Eight spin-polarized fermions on Haldane's sphere at 2l = 17 with Gaussian repulsion in the n = 1 level

N = 8 spin-polarized fermions share the 18 orbitals of one Landau level on a sphere, a finite shell with l = 17/2. That is the value 2l = 2 N + 1 of the anti-Pfaffian ν = 1/2 state. With n_m the number of pairs of angular momentum 2l − m (m odd), and Haldane's pseudopotentials V_m as coefficients,
H = 0.15 n₁ + 0.081 n₃ + 0.027 n₅ + 0.007 n₇ + 0.002 n₉.
These are the rounded values for exp(−r²/2) in the n = 1 Landau level, with r the chord in magnetic lengths ℓ and radius √(15/2). There is no neutralizing background. Bound the ground-state energy E.

Bounds are rounded outwards (lower ones down, upper ones up), and the certificate's constant down. Gaps come from the printed numbers, and the shares of the excess are rounded to sum to 100%.

The 9 numbers n_m ≥ 0 sum to 28. Spread evenly over the pair states they give 1.492, the mean energy of all 43,758 states. The occupations 110000000111111000 of the L_z orbitals give E ≤ 1.212. An unrestricted determinant (70 ms) gives E ≤ 1.194. The best vector in 1,514 occupation states (40 ms) gives E ≤ 1.113. Gaps to the best upper bound are given as shares of the 0.379 gained below that mean.

Minimizing ⟨H⟩ over mean n_m, under conditions that every state obeys, bounds E from below. The rank-k density multipole has the square G_k = 8 + 2 Σ R_k(m) n_m ≥ 0, where the 6j symbol in R_k(m) = 18(−1)^m{17/2 17/2 17−m; 17/2 17/2 k} makes it a polynomial in x = (17 − m)(18 − m)/161.5 − 1: R₁ = x, R₂ = (969 x² + 6 x − 323)/640.
With G₁ alone, the minimum 0.542 has n₅ = 398/23 and n₇ = 246/23, where R₁ ≈ −0.034, −0.319 and G₁ = 0. Dually, with rounded multipliers, every V_m ≥ 0.0293 + 0.0702 R₁, and Σ R_k n_m ≥ −4, so E ≥ 28·0.0293 − 4·0.0702 ≥ 0.539.
With G₁ and G₂ alone, the minimum 0.971 has n₁ ≈ 2.92, n₅ ≈ 19.75 and n₁₇ ≈ 5.33, where R₂ ≈ 0.211, −0.503, 1.000 and G₁ = G₂ = 0. Dually, again with rounded multipliers, every V_m ≥ 0.0592 + 0.1154 R₁ + 0.0562 R₂, so E ≥ 28·0.0592 − 4·0.1716 ≥ 0.971.
With G₁, …, G₃ alone, the minimum 0.982 has n₁ ≈ 3.31, n₅ ≈ 17.36, n₇ ≈ 2.43 and n₁₇ ≈ 4.90, where R₃ ≈ −0.211, 0.036, 0.398, −1.000 and G₁ = G₂ = G₃ = 0.
With G₁, …, G₅ alone, the minimum 0.986 has n₁ ≈ 3.18, n₅ ≈ 18.79, n₇ ≈ 0.311, n₁₃ ≈ 0.818 and n₁₅ ≈ 4.90, where R₅ ≈ −0.465, −0.009, −0.360, 0.210, −0.491 and G₁ = G₂ = G₃ = G₅ = 0.
Each row gives the bound, and the multipole that its minimum violates most, both from unrounded n_m.
conditions | E ≥ | gap | worst multipole | time
G_k, k ≤ 1 | 0.542 | 151% | G₂ = −17 | <1 ms
G_k, k ≤ 2 | 0.971 | 37% | G₁₁ = −16 | <1 ms
G_k, k ≤ 3 | 0.982 | 35% | G₁₁ = −12 | <1 ms
G_k, k ≤ 4 | 0.982 | 35% | G₁₁ = −12 | <1 ms
G_k, k ≤ 5 | 0.986 | 34% | G₁₂ = −6.9 | <1 ms
G_k, k ≤ 6 | 0.996 | 31% | G₁₁ = −11 | <1 ms
G_k, k ≤ 8 | 1.000 | 30% | G₁₁ = −4.5 | <1 ms
G_k, k ≤ 10 | 1.000 | 30% | G₁₁ = −4.5 | 2 ms
G_k, k ≤ 12 | 1.021 | 24% | all ≥ 0 | 3 ms
Onsager's choice, subtracting the potential's own multipole expansion, gives 0.953 (gap 42%).

A rounded certificate for the full linear program subtracts
0.0575 G₁ + 0.0273 G₂ + 0.0035 G₅ + 0.0017 G₆ + 0.004 G₁₁ + 0.0037 G₁₂
from H, leaving the constant −0.78160 and pair energies ≥ 0.06436. So E ≥ 28·0.06436 − 0.78160 ≥ 1.020. The best trial state's excess of 0.093 over that sits, by unrounded values, in G₂ (28%), G₅ (25%), G₁₁ (14%), G₁₂ (12%), G₆ (9%) and n₉ (6%), with the other 6% in smaller terms. The unrounded certificate, which isn't printed, proves the stronger 1.021.

For cubic O, O†O + OO† has no three-body part, so it constrains the n_m too. Its positivity for O = a†a†a† (T1: 21 blocks up to 3×3, 20 ms) gives 1.060 (gap 14%). Adding O = a†a†a (T2: 25 blocks up to 9×9, 50 ms) gives 1.091 (gap 5.8%). In all, 1.091 ≤ E ≤ 1.113, with the lower bound from the run with T2, whose own certificate isn't printed.

The mean n_m at each optimum, and the structure factor from all the unrounded n_m (uncertified):
m | x | spread evenly | linear program | + T1, T2 | best trial
1 | 0.68 | 6.04 | 3.23 | 3.53 | 3.10
3 | 0.30 | 5.31 | 1.84 | 3.60 | 5.08
5 | −0.03 | 4.58 | 13.20 | 8.60 | 7.45
7 | −0.32 | 3.84 | 4.48 | 4.74 | 4.21
9 | −0.55 | 3.11 | 0 | 2.43 | 2.87
11 | −0.74 | 2.38 | 0 | 1.89 | 2.26
13 | −0.88 | 1.65 | 2.21 | 1.80 | 1.71
15 | −0.96 | 0.92 | 2.29 | 1.17 | 1.09
17 | −1.00 | 0.18 | 0.75 | 0.24 | 0.24
G_k/8 for k = 1, …, 12, linear program: 0, 0, 0.38, 2.60, 0, 0, 0.87, 1.46, 1.23, 0.64, 0, 0.
+ T1, T2: 0.00, 0.09, 0.85, 1.42, 0.55, 0.39, 0.81, 1.01, 0.91, 0.61, 0.36, 0.28.
Best trial: 0.00, 0.12, 0.75, 1.27, 0.83, 0.62, 0.75, 0.88, 0.76, 0.53, 0.38, 0.37.

Adding ⟨H⟩ ≤ 1.113 and extremizing each quantity proves that every ground state has 2.19 ≤ ⟨n₁⟩ ≤ 4.96, 1.48 ≤ ⟨n₃⟩ ≤ 7.28, 4.69 ≤ ⟨G₄⟩ ≤ 15.05 and G₁ ≤ 0.401. As L(L + 1) = 80.75 G₁, its angular momentum is L ≤ 5, out of a possible 40.